A quantum dot of 19 unit cubes in two layers

Layer 1:
· · A B ·
C D E F ·
G H I J ·

Layer 2:
· · K L ·
· · M N O
P Q R S ·

Layers are stacked along z, with x to the right and y up the page. Bound the lowest eigenvalue λ of the continuum −∇² in the union of A to S, with ψ = 0 on its surface. Which shared faces matter most to the lower bound?

Bounds are rounded outwards (lower ones down, upper ones up). Gaps and losses come from the printed bounds.

Enlarging the dot lowers λ, so the enclosing 5×3×2 box gives λ ≥ π²(1/25 + 1/9 + 1/4) ≥ 3.958. The ball of the same volume 19, with a radius just under 1.6554, lies lower too (Faber–Krahn), so λ ≥ π²/1.6554² ≥ 3.601. Along a wall-to-wall chord of length ℓ, the kinetic energy is at least π²/ℓ² per unit probability. Summed over the axis-parallel chords through a point, 1/ℓ² is 1/16 + 1/9 + 1/4 = 61/144 in E, F, I, J, R and S; 1/9 + 1/9 + 1/4 = 17/36 in M and N; 1/16 + 1/4 + 1/4 = 9/16 in G and H; 1/9 + 1/4 + 1/4 = 11/18 in A, B, K and L; 1/16 + 1/4 + 1 = 21/16 in C, D, P and Q; 1/9 + 1 + 1 = 19/9 in O. So λ ≥ 61π²/144 ≥ 4.180.

A plane section, which costs at least its own lowest level (certified separately), can replace two of the chords. Each cube then pays for its section and for the chord normal to it.

normal | sections and their lower bounds | a cheapest cube | λ ≥
x | AEIKMR, BFJLNS 3.56; CGP, DHQ 9.58; O 19.73 | E: 3.56 + π²/16 | 4.17
y | GHIJPQRS 3.08; CDEFMNO 4.49; ABKL 4.93 | I: 3.08 + π²/9 | 4.17
z | ABCDEFGHIJ 2.53; KLMNOPQRS 3.19 | A: 2.53 + π²/4 | 4.99

The inscribed 2×3×2 box ABEFIJKLMNRS gives λ ≤ 11π²/18 ≤ 6.032. A better trial state mixes the normalized ground states of four boxes, each extended by zero: u₁ on ABEFIJKLMNRS (2×3×2, level 6.032), u₂ on CDEFGHIJ (4×2×1, level 12.96), u₃ on GHIJPQRS (4×1×2, level 12.96) and u₄ on MNO (3×1×1, level 20.84). Where they overlap, (∫uᵢuⱼ, ∫∇uᵢ·∇uⱼ) is (0.291, 1.23) for u₁u₂; (0.214, 0.899) for u₁u₃; (0.348, 1.63) for u₁u₄; (0.360, 2.00) for u₂u₃. These are rounded to the safe side, and ψ = 20u₁ + 2u₂ + u₃ + u₄ has ∫ψ² ≥ 453.2 and ∫|∇ψ|² ≤ 2706, so λ ≤ 5.971.

Hersch's method gives each shared face its own number p, and adds p∫ψ² over that face to the energy on one side and −p∫ψ² on the other, which changes nothing in total. Each cube then separates into intervals with these Robin coefficients at their ends (∞ at walls), and λ is at least the lowest cube's level. The table gives each interval's two coefficients and its ground state, with rounded constants and coordinates measured within the cube, and adds up the exact levels, each rounded down.

cube | x ends: ground state | y | z | level ≥
A | (∞, 0.09): sin(1.63x) | (−0.92, ∞): sin(0.486(1−y)) | (∞, 0.09): sin(1.63z) | 2.64 + 0.23 + 2.64 = 5.51
B | (−0.09, ∞): sin(1.51(1−x)) | (−0.69, ∞): sin(0.935(1−y)) | (∞, −0.05): sin(1.54z) | 2.28 + 0.87 + 2.36 = 5.51
C | (∞, −1.76): sinh(1.63x) | (−1.51, ∞): sinh(1.30(1−y)) | (∞, ∞): sin(πz) | −2.66 − 1.70 + 9.86 = 5.50
D | (1.76, −2.48): cosh(2.49x + 0.88) | (−0.3, ∞): sin(1.35(1−y)) | (∞, ∞): sin(πz) | −6.18 + 1.82 + 9.86 = 5.50
E | (2.48, 0.06): sin(1.18x + 0.44) | (0.39, 0.92): cos(1.06y − 0.35) | (∞, 0.28): sin(1.73z) | 1.38 + 1.13 + 2.99 = 5.50
F | (−0.06, ∞): sin(1.53(1−x)) | (0.59, 0.69): cos(1.07y − 0.50) | (∞, −0.21): sin(1.42z) | 2.34 + 1.15 + 2.02 = 5.51
G | (∞, −2.07): sinh(1.99x) | (∞, 1.51): sin(2.18y) | (∞, 1.56): sin(2.19z) | −3.98 + 4.74 + 4.79 = 5.55
H | (2.07, −1.34): sinh(1.29x + 0.73) | (∞, 0.3): sin(1.74y) | (∞, 1.04): sin(2.04z) | −1.68 + 3.03 + 4.16 = 5.51
I | (1.34, 0.2): cos(1.08x − 0.89) | (∞, −0.39): sin(1.27y) | (∞, 0.14): sin(1.66z) | 1.16 + 1.62 + 2.73 = 5.51
J | (−0.2, ∞): sin(1.43(1−x)) | (∞, −0.59): sin(1.06y) | (∞, −0.06): sin(1.53z) | 2.05 + 1.13 + 2.34 = 5.52
K | (∞, −0.04): sin(1.54x) | (−0.7, ∞): sin(0.921(1−y)) | (−0.09, ∞): sin(1.51(1−z)) | 2.38 + 0.84 + 2.28 = 5.50
L | (0.04, ∞): sin(1.60(1−x)) | (−0.86, ∞): sin(0.639(1−y)) | (0.05, ∞): sin(1.60(1−z)) | 2.54 + 0.40 + 2.56 = 5.50
M | (∞, 0.19): sin(1.68x) | (0.22, 0.7): cos(0.900y − 0.24) | (−0.28, ∞): sin(1.37(1−z)) | 2.83 + 0.81 + 1.87 = 5.51
N | (−0.19, 3.77): sin(1.11(1−x) + 0.29) | (0.75, 0.86): cos(1.19y − 0.56) | (0.21, ∞): sin(1.69(1−z)) | 1.24 + 1.41 + 2.87 = 5.52
O | (−3.77, ∞): sinh(3.77(1−x)) | (∞, ∞): sin(πy) | (∞, ∞): sin(πz) | −14.19 + 9.86 + 9.86 = 5.53
P | (∞, −1.71): sinh(1.57x) | (∞, ∞): sin(πy) | (−1.56, ∞): sinh(1.37(1−z)) | −2.46 + 9.86 − 1.89 = 5.51
Q | (1.71, −2.05): cosh(2.06x + 1.2) | (∞, ∞): sin(πy) | (−1.04, ∞): sinh(0.348(1−z)) | −4.23 + 9.86 − 0.13 = 5.50
R | (2.05, 0.12): sin(1.16x + 0.51) | (∞, −0.22): sin(1.42y) | (−0.14, ∞): sin(1.48(1−z)) | 1.34 + 2.00 + 2.17 = 5.51
S | (−0.12, ∞): sin(1.49(1−x)) | (∞, −0.75): sin(0.845y) | (0.06, ∞): sin(1.61(1−z)) | 2.22 + 0.71 + 2.58 = 5.51

Hence λ ≥ 5.50, set by C, D, E, K, L and Q, which beats the planes' 4.99. Subdividing tightens this. Each row below uses the optimal p on its grid for the lower bound, and Rayleigh–Ritz with piecewise triquadratic functions for the upper one. Graded parts grow as 1:3:5 from both ends.

parts per side | numbers p | functions | lower | upper | gap/upper | time
1 | 31 | 67 | 5.52 | 5.81 | 5.0% | 10 ms
2 equal | 352 | 839 | 5.59 | 5.75 | 2.8% | 70 ms
4 equal | 3232 | 8143 | 5.655 | 5.725 | 1.2% | 0.9 s
4 graded | 3232 | 8143 | 5.674 | 5.721 | 0.82% | 1.0 s
6 graded | 11376 | 29207 | 5.693 | 5.718 | 0.44% | 11 s

The undivided cubes give 5.523 with optimal p. Here one face at a time is held at p = 0, a plain Neumann cut, and the others are re-optimized.

face | size of its best p | λ ≥ | loss
N–O | 3.77 | 5.263 | 0.260
D–E | 2.48 | 5.270 | 0.253
A–E | 0.92 | 5.431 | 0.092
Q–R | 2.06 | 5.441 | 0.082
L–N | 0.86 | 5.446 | 0.077
N–S | 0.75 | 5.458 | 0.065
H–I | 1.34 | 5.462 | 0.061
K–M | 0.70 | 5.478 | 0.045
B–F | 0.69 | 5.480 | 0.043
F–J | 0.59 | 5.488 | 0.035
E–I | 0.39 | 5.494 | 0.029
E–M | 0.28 | 5.495 | 0.028
H–Q | 1.03 | 5.508 | 0.015
F–N | 0.21 | 5.510 | 0.013

No other face costs more than the last row.